Raising a lower bound a few Pauli strings at a time: one empty orbital and one lone pair of propionitrile with its C3–N bond stretched to 2.90 Å

Propionitrile (C₃H₅N, SMILES CCC#N, with its heavy atoms numbered from the left), with its C3–N bond stretched from 1.14 to 2.90 Å. We keep 2 electrons in 2 localized RHF/6-31G orbitals, and freeze the other 28. Filled in the mean field: 1 = p(N). Empty: 2 = p(C3).

Let a_p and b_p remove an up and a down electron from orbital p, and E_pq = a_p†a_q + b_p†b_q. Then H = Σ h_pq E_pq + ½ Σ (pq|rs) (E_pq E_rs − δ_qr E_ps) is defined by these rounded integrals, with h_pq = h_qp and (pq|rs) = (qp|rs) = (rs|pq). Any others are set to zero. That can drop small repulsion integrals, apart from their mean field, which we add to h. With that and the rounding, this H is only a model of the active space. Energies are in millihartree.
h11 = −768, h22 = −416, h12 = 121
(11|11) = 541, (11|22) = 259, (22|22) = 521
(12|12) = 83
(11|12) = −121, (22|12) = 89

Number the spin orbitals so that c_p = a_p and c_(p+2) = b_p. The Jordan–Wigner transformation gives each a qubit, with c_j = Z_1⋯Z_(j−1)(X_j + iY_j)/2, so that its occupation is (1 − Z_j)/2. Then H is the average of this sum and its image under the exchange of up and down, j ↔ j + 2:
−701 + 280 Z1 − 62 Z2 + 105 Y1Y2 + 105 X1X2 + 88 Z1Z2 + 135.25 Z1Z3 + 129.5 Z1Z4 + 130.25 Z2Z4 + 60.5 Y1Y2Z3 + 60.5 X1X2Z3 − 44.5 Y1Y2Z4 − 44.5 X1X2Z4 + 20.75 Y1Y2Y3Y4 + 41.5 Y1Y2X3X4 + 20.75 X1X2X3X4

E₀ is the lowest energy of this finite-basis H for N↑ = 1 up and N↓ = 1 down electrons. ⟨H⟩ is linear in the moments, the expectation values of Pauli strings. As H is real, we can take the state to be real. Then strings with an odd number of Y's have moment zero, and so do those that change N↑ by an odd number. We also average the state over the exchange, so that images have the same moment. Minimizing ⟨H⟩ over all values of the moments that meet a chosen set of necessary conditions is a semidefinite program, and gives a lower bound (the moment or sum-of-squares hierarchy, or bootstrap).

The conditions that we impose are:
- Box bounds: every moment is within ±1.
- The square O†O has ⟨O†O⟩ ≥ 0 for every real combination O of the operators in a chosen basis, so that their moment matrix ⟨A†B⟩ is positive semidefinite. The basis can hold 1 and any string that is quadratic in the fermions: a single Z, or X or Y on each of two qubits with Z's between them, times i if it has one Y. The matrix has two blocks: mixed, for those that change N↑ by one, and same-spin, for the others. A moment enters the program when it first appears in H or in a condition, so a larger basis can bring new unknowns. So we test a candidate on the known part of its matrix, leaving out the operators whose products with it are new moments.
- Sum rules: ⟨(2N↑ − 2)P⟩ = ⟨(2N↓ − 2)P⟩ = 0 for every operator P that the basis can hold, where 2N↑ = 2 − Z1 − Z2 and 2N↓ = 2 − Z3 − Z4.

This H is small enough to diagonalize, so we do that first. To make a trial state, we take the main kets of the exact lowest state, and optimize and round their amplitudes. This trial state, which we don't normalize, gives an upper bound. Its kets give the qubits in order, with Z = 1 on 0 and Z = −1 on 1.
ψ = 20|1010⟩ + 8|0110⟩ + 8|1001⟩ − 7|0101⟩
Its energy is U ≈ −1024.775, and its correlation energy, counted from its first ket, is 30. By the gap we mean U minus the lower bound, and by a gain or loss a rise or fall of the lower bound. We also use E₀ to judge our progress and decide when to stop.

We start with these operators in the basis:
Block same-spin: 1, Z1, Z2, Z3, Z4
The bound is then −1536.

At each step we look for single operators or small groups that would rule out the current minimizer, and shortlist them, mainly by cheap estimates that use ψ. We try each candidate by solving again, and keep the one that raises the bound most per operator. Those that we show or work through are picked afterwards: the winner, and a sample that favours large gains and violations. Choices are made before rounding, and ties or very near ties are broken arbitrarily. Gains, losses and computed bounds follow from the rounded gaps, so a very small gain or loss shows as zero. Moments, matrix entries, weights and other diagnostics are each rounded from unrounded values, so they can disagree in the last digits, or show as zero when small. Numbers are computed in floating point unless they are called proved. Proved bounds are rounded outwards, and the windows between them come from the printed numbers, as do percentages. By the minimizer we mean the optimal moments, taken near their analytic centre if they aren't unique.

The dual solution is a certificate: it writes ⟨H⟩ as the bound plus nonnegative terms, such as weighted squares. A term's slack is its value in ψ, so the slacks add up to the gap and show where the bound, or ψ, falls short. In a tight certificate, an operator's square can therefore have a large weight only if the operator nearly annihilates ψ. A certificate's split into squares isn't unique, so squares that we quote in different places can come from different splits. In tables, O combines the new operators, and perhaps some already in the basis, so that its square has a negative average at the minimizer.

Step 1. The gap is 511. We try 22 candidates, and show 9.
Terms with most slack, taking at most one from each block: 105(1 + ⟨Y1Y2⟩) has 143; 105(1 + ⟨X1X2⟩) has 143.
The off-diagonal moments that lower the minimizer's energy most, relative to ψ, are ⟨Y1Y2⟩ = −1 (0.36 in ψ; coefficient 105 in ⟨H⟩, counting every term with this moment), ⟨X1X2⟩ = −1 (0.36 in ψ; coefficient 105 in ⟨H⟩) and ⟨Y1Y2X3X4⟩ = −1 (−0.26 in ψ; coefficient 41.5 in ⟨H⟩).
add | O | ⟨O†O⟩ | in ψ | gain
Y1Y2 | Y1Y2 + 0.9 Z3 + 0.9 | −2.0 | 0.94 | 201
Y1Y2, X1X2, X3X4 | X3X4 + 0.6 Y1Y2 + 0.6 X1X2 + 1 | −3.4 | 4.4 | 390
Y1Y2, Y3Y4, X3X4 | Y1Y2 + 0.6 Y3Y4 + 0.6 X3X4 + 1 | −3.4 | 4.4 | 390
Y1Y2, X3X4 | Y1Y2 + X3X4 + 1 | −3.0 | 3.9 | 375
X1X2 | X1X2 + 0.9 Z3 + 0.9 | −2.0 | 0.94 | 201
X1X2, Y3Y4 | X1X2 + Y3Y4 + 1 | −3.0 | 3.9 | 375
Y3Y4 | Y3Y4 + 0.9 Z1 + 0.9 | −2.0 | 0.94 | 201
X3X4 | X3X4 + 0.9 Z1 + 0.9 | −2.0 | 0.94 | 201
Y1Z2Y3, iX2Y3, X2Z3X4 | Y1Z2Y3 − iX2Y3 − X2Z3X4 | −3.0 | 3.9 | 83
We keep Y1Y2.

Step 2. The gap is 310. We try 22 candidates.
Terms with most slack: the square of Y1Y2 − 0.88 Z2 − 0.69 Z4 + 1.28 with weight 83 has 166.
Off the diagonal, the energy is lowered most by ⟨Y1Y2⟩ = −0.98 (0.36 in ψ; coefficient 105 in ⟨H⟩), ⟨X1X2⟩ = −0.98 (0.36 in ψ; coefficient 105 in ⟨H⟩), ⟨Y1Y2X3X4⟩ = −1 (−0.26 in ψ; coefficient 41.5 in ⟨H⟩) and ⟨Y1Y2Y3Y4⟩ = −1 (−0.26 in ψ; coefficient 20.75 in ⟨H⟩).
As a check, we then solve for each operator not yet in block same-spin, with these gains: iY1X2 → 31; X1X2 → 105; iX1Y2 → 31; iY3X4 → 55; Y3Y4 → 39; X3X4 → 174; iX3Y4 → 55.
The best of these is also the best of our candidates. We keep X3X4.

If a square averages to −v at the minimizer, forcing it up to zero should raise the bound by about kv²/2, where k is its stiffness. A new operator often gains more than that, since it allows other squares too. One extra solve gives the stiffness of every square: 1/k = gᵀ(∇²Φ)⁻¹g, where g is the gradient of that average with respect to the independent moments, and Φ = −μ Σ log det is the interior-point solver's barrier, summed over the blocks and scalar inequalities, at the central path's point with μ = gap/200. These estimates can be a poor guide, so we leave them out at steps where box bounds account for much of the gap, and out of a step's table, or its set of worked examples, if that has an estimate far above the gap.

Step 3. The gap is 136.2. We try 22 candidates, and show 10.
(a) The minimizer has ⟨X1X2X3X4⟩ = −1 (−0.26 in ψ; coefficient 20.75 in ⟨H⟩), ⟨Y1Y2X3X4⟩ = 0.26 (−0.26 in ψ; coefficient 41.5 in ⟨H⟩) and ⟨Z1Z2⟩ = −1. For O = X1X2 − 0.8 Y1Y2 + 0.8 X3X4,
⟨O†O⟩ = 2.28 + 1.6⟨Z1Z2⟩ + 1.6⟨X1X2X3X4⟩ − 1.28⟨Y1Y2X3X4⟩ = 2.28 − 1.60 − 1.60 − 0.33 = −1.25, against 0.60 in ψ.
Adding X1X2 would give the enlarged matrix the lowest eigenvalue −0.75, whose eigenvector's square has stiffness 120, which suggests a gain of 34. It gains 14.9.
(b) The minimizer has ⟨X1X2Z4⟩ = 0.79. For O = iY2Z3X4 + 0.8 iX1Z2Y3 + 0.6 iX2Y3,
⟨O†O⟩ = 2 + 1.6⟨X1X2X3X4⟩ − 1.2⟨X1X2Z4⟩ = 2.00 − 1.60 − 0.95 = −0.55, against 0.68 in ψ.
Adding iX1Z2Y3, iY2Z3X4 and iX2Y3 would give eigenvalue −0.27 and stiffness 420, so we expect 15. They gain 6.8.
Gains from other candidates: X1X2 and Y3Y4 → 23.8; Y3Y4 → 14.9; iY1Z2X3, iX1Z2Z3Y4 and iX2Z3Y4 → 6.8; iY1Z2Z3X4, iX1Z2Y3 and iY2Z3X4 → 6.8; Y1Z2Z3Y4, X1Z2X3 and X2X3 → 6.8; Y1Z2Z3Y4, X2X3 and X2Z3X4 → 6.8; iX1Z2Y3, iX1Z2Z3Y4 and iY2Z3X4 → 6.8; X1Z2Z3X4, Y2Y3 and X2Z3X4 → 6.8.
We keep X1X2. To see why X1X2 and Y1Y2 go together, note that X1X2|1010⟩ = Y1Y2|1010⟩. So this ket of ψ is annihilated by X1X2 − Y1Y2. Its square averages to 0 in ψ, against 1.0 for X1X2 alone. The new certificate has X1X2 in the square of X1X2 − 0.99 Y1Y2 + 0.014 X3X4 + …, with weight 742, and its cross terms with X1X2 supply all of the coefficient 20.75 of ⟨X1X2X3X4⟩ in ⟨H⟩.

Step 4. The gap is 121.3. We try 22 candidates, and show 6.
Terms with most slack: the square of Z4 + 0.99 Z2 − 0.63 X3X4 − 1.13 + … with weight 77 has 104.
Off the diagonal, the energy is lowered most by ⟨Y1Y2Y3Y4⟩ = −1 (−0.26 in ψ; coefficient 20.75 in ⟨H⟩), ⟨Y1Y2X3X4⟩ = −0.53 (−0.26 in ψ; coefficient 41.5 in ⟨H⟩), ⟨Y1Y2Z3⟩ = −0.85 (−0.75 in ψ; coefficient 60.5 in ⟨H⟩) and ⟨X1X2Z3⟩ = −0.85 (−0.75 in ψ; coefficient 60.5 in ⟨H⟩).
The minimizer has ⟨Y1Y2X3X4⟩ = −0.53 (−0.26 in ψ; coefficient 41.5 in ⟨H⟩), ⟨Z2⟩ = 0.88 (0.61 in ψ), ⟨X1X2⟩ = 0.48 (0.36 in ψ; coefficient 105 in ⟨H⟩) and ⟨X1X2Z3⟩ = −0.85. For O = iY1X2 − Y1Y2 − X3X4 − 0.9 Z1,
⟨O†O⟩ = 3.81 − 2⟨Z2⟩ − 1.8⟨X1X2⟩ + 2⟨Y1Y2X3X4⟩ + 1.8⟨X1X2Z3⟩ = 3.81 − 1.76 − 0.86 − 1.06 − 1.53 = −1.40, against 0.07 in ψ.
Adding iY1X2 would give eigenvalue −0.59 and stiffness 56, so we expect 10. It gains 19.8.
Other candidates:
add | lowest eigenvector of the enlarged matrix | eigenvalue −v | eigenvector's square in ψ | k | kv²/2 | gain
iY3X4, Y3Y4 | 0.5 Y3Y4 − 0.5 iY3X4 + 0.5 Y1Y2 + 0.3 X3X4 + … | −0.86 | 0.040 | 62 | 23 | 42.7
Y3Y4, iX3Y4 | 0.5 Y3Y4 + 0.5 iX3Y4 + 0.5 Y1Y2 + 0.3 X3X4 + … | −0.86 | 0.040 | 62 | 23 | 42.7
Y1Z2Y3, Y1Z2Z3Y4, X2X3 | 0.7 X2X3 − 0.5 Y1Z2Z3Y4 + 0.5 Y1Z2Y3 | −0.31 | 0.32 | 550 | 26 | 8.9
Y1Z2Z3Y4, iX1Z2Z3Y4, X2X3 | 0.7 Y1Z2Z3Y4 − 0.5 X2X3 + 0.5 iX1Z2Z3Y4 | −0.33 | 0.40 | 600 | 33 | 10.4
iY2X3, Y2Y3, iX2Z3Y4 | 0.7 iY2X3 + 0.5 Y2Y3 + 0.5 iX2Z3Y4 | −0.22 | 0.042 | 500 | 12 | 8.6
We keep iY3X4 and Y3Y4.

Step 5. The gap is 78.6.
Terms with most slack: the square of Z2 + 0.98 Z4 − 0.4 Y3Y4 − 1.14 + … with weight 69 has 77.
Off the diagonal, the energy is lowered most by ⟨Y1Y2⟩ = −0.13 (0.36 in ψ; coefficient 105 in ⟨H⟩), ⟨X1X2⟩ = −0.13 (0.36 in ψ; coefficient 105 in ⟨H⟩), ⟨Y1Y2X3X4⟩ = −0.84 (−0.26 in ψ; coefficient 41.5 in ⟨H⟩) and ⟨Y1Y2Y3Y4⟩ = −0.84 (−0.26 in ψ; coefficient 20.75 in ⟨H⟩).
We find no single operator or small group that rules out the minimizer.
A larger group can help where its members can't. So when progress is slow, we may also add many of a block's operators at once, and repeatedly drop those that the certificate needs least. Of the groups along the way that are small enough for one step (never over 14) and keep over 15% of the gain that the pruning starts with, we take the one that gains most per operator. Blocks that lack fewer than four operators are left out. A dash means that the operators added gain too little to be worth pruning, or that pruning left no such group.
block | missing operators | gain from all | group left by pruning | its gain | per operator
mixed | 16 | 78.6 | X1Z2X3, X1Z2Z3X4, iY2X3, Y2Y3, iY2Z3X4, X2X3, iX2Y3, X2Z3X4 | 72.9 | 9.1
We keep X1Z2X3, X1Z2Z3X4, iY2X3, Y2Y3, iY2Z3X4, X2X3, iX2Y3 and X2Z3X4.

Step 6. The gap is 5.68. We try 18 candidates, and show 7.
Terms with most slack: the square of Y2Y3 − 0.68 iX2Y3 − 0.53 X2Z3X4 + 0.53 iY2X3 + … with weight 89 has 5.7.
add | eigenvector | −v | in ψ | k | kv²/2 | gain
iY1Z2X3, Y1Z2Y3, Y2Z3Y4 | 0.5 X2X3 + 0.4 Y1Z2Y3 + 0.3 Y2Y3 − 0.3 iX2Y3 + … | −0.067 | 0.038 | 310 | 0.70 | 5.67
Y1Z2Y3 | 0.5 Y2Y3 − 0.4 X2Z3X4 − 0.4 iX2Y3 + 0.3 Y1Z2Y3 + … | −0.042 | 0.017 | 4500 | 4.0 | 5.67
Y1Z2Y3, iY1Z2Z3X4, iX2Z3Y4 | 0.5 X2Z3X4 + 0.5 iX2Y3 − 0.3 Y1Z2Y3 + 0.3 iY1Z2Z3X4 + … | −0.071 | 0.078 | 630 | 1.6 | 5.67
Y1Z2Y3, Y1Z2Z3Y4, Y2Z3Y4 | 0.5 Y2Y3 − 0.4 X2Z3X4 − 0.3 iX2Y3 + 0.3 X1Z2X3 + … | −0.069 | 0.035 | 350 | 0.83 | 5.67
Y1Z2Y3, Y2Z3Y4, iX2Z3Y4 | 0.4 X2X3 + 0.4 Y2Y3 − 0.4 Y2Z3Y4 + 0.3 iY2X3 + … | −0.069 | 0.035 | 350 | 0.83 | 5.67
iY1Z2Z3X4, Y1Z2Z3Y4, iX2Z3Y4 | 0.4 X2Z3X4 − 0.4 Y1Z2Z3Y4 − 0.4 Y2Y3 + 0.4 iY1Z2Z3X4 + … | −0.10 | 0.012 | 320 | 1.6 | 3.75
iX1Z2Y3 | 0.5 Y2Y3 − 0.4 iX1Z2Y3 − 0.4 iY2Z3X4 + 0.3 iY2X3 + … | −0.13 | 0.039 | 700 | 5.9 | 5.67
We keep Y1Z2Y3.

With 14 operators added, the bound is −1024.789 and the gap is 0.014. We stop here, because little is left to gain in this way.

Putting every allowed operator into the basis would leave a gap of 0.014.

To see which of the first 5 choices still matter, we take each out of the final basis in turn:
operators | gain when added | loss if removed now
Y1Y2 | 201 | 16.62
X3X4 | 174 | 0.855
X1X2 | 14.9 | 0.855
iY3X4, Y3Y4 | 42.7 | 16.62
X1Z2X3, X1Z2Z3X4, iY2X3, Y2Y3, iY2Z3X4, X2X3, iX2Y3, X2Z3X4 | 72.9 | 78.6

For a proof in whole numbers, we take the conditions that we chose, and leave out operators or split blocks wherever that loses little. We then search for whole numbers near their sum-of-squares certificate for 100⟨H⟩, by lattice reduction and simulated annealing, having found nothing good enough for 20⟨H⟩ or 40⟨H⟩. Each Gram matrix W below is given by its lower triangle. It is positive semidefinite, since in Gaussian elimination every pivot is positive, and so Σ W_AB ⟨A†B⟩ ≥ 0.

Y1Y2: 929348
X1X2: −926856 924373
Y3Y4: 1037 −729 101192
X3X4: 476 −779 −101077 100965
Z4: −2747 2738 −208 203 10
Pivots: 929348, 2.3, 60999, 0.15, 0.60

Y2Y3: 6647
X2X3: 5140 3997
X2Z3X4: −4785 −3708 3458
iX2Y3: −4431 −3435 3191 2965
iY2X3: 3914 3035 −2823 −2608 2311
Y1Z2Y3: 3216 2503 −2328 −2147 1901 1580
iY2Z3X4: −3158 −2453 2285 2114 −1862 −1542 1517
X1Z2X3: 1956 1513 −1404 −1305 1150 948 −928 580
X1Z2Z3X4: −1816 −1404 1299 1211 −1069 −867 854 −534 508
Pivots: 6647, 22, 11, 7.6, 0.53, 3.5, 0.22, 0.17, 0.18

Sum rules: (2N↑ − 2)(−13302 + 2135185 Z1 + 6206 iY1X2 − 15421 Z3 − 1044 Y3Y4 − 3872 X3X4 − 13025 Z4)
Subtract the averages of all these from 100⟨H⟩. For example, these coefficients of 100⟨H⟩ split as follows:
⟨Y1Y2⟩: 10500 = 4294 (mixed) + 6206 (sum rules)
⟨X1X2⟩: 10500 = 16706 (mixed) − 6206 (sum rules)
⟨Y1Y2Z3⟩: 6050 = 5006 (mixed) + 1044 (sum rules)
⟨X1X2Z3⟩: 6050 = 2178 (mixed) + 3872 (sum rules)
⟨Y1Y2X3X4⟩: 4150 = −506 (same-spin) + 4656 (mixed)
⟨Y1Y2Z4⟩: −4450 = −5494 (same-spin) + 1044 (sum rules)
⟨X1X2Z4⟩: −4450 = 5476 (same-spin) − 13798 (mixed) + 3872 (sum rules)
The remainder is −14366 + 88119⟨Z1Z2⟩ + ⟨Y1Y2Y3Y4⟩ + ⟨X1X2X3X4⟩, which by the box bounds is at least −102487.
So E₀ ≥ −102487/100. The computed bound was −1024.789, so this shorter proof gives up 0.081.

With the trial state, we have proved −1024.870 ≤ E₀ ≤ −1024.774, a window of 0.096, or 0.32% of ψ's correlation energy. Our earlier diagonalization gave E₀ ≈ −1024.789, so the lower bound is off by 0.081 and the upper by 0.015.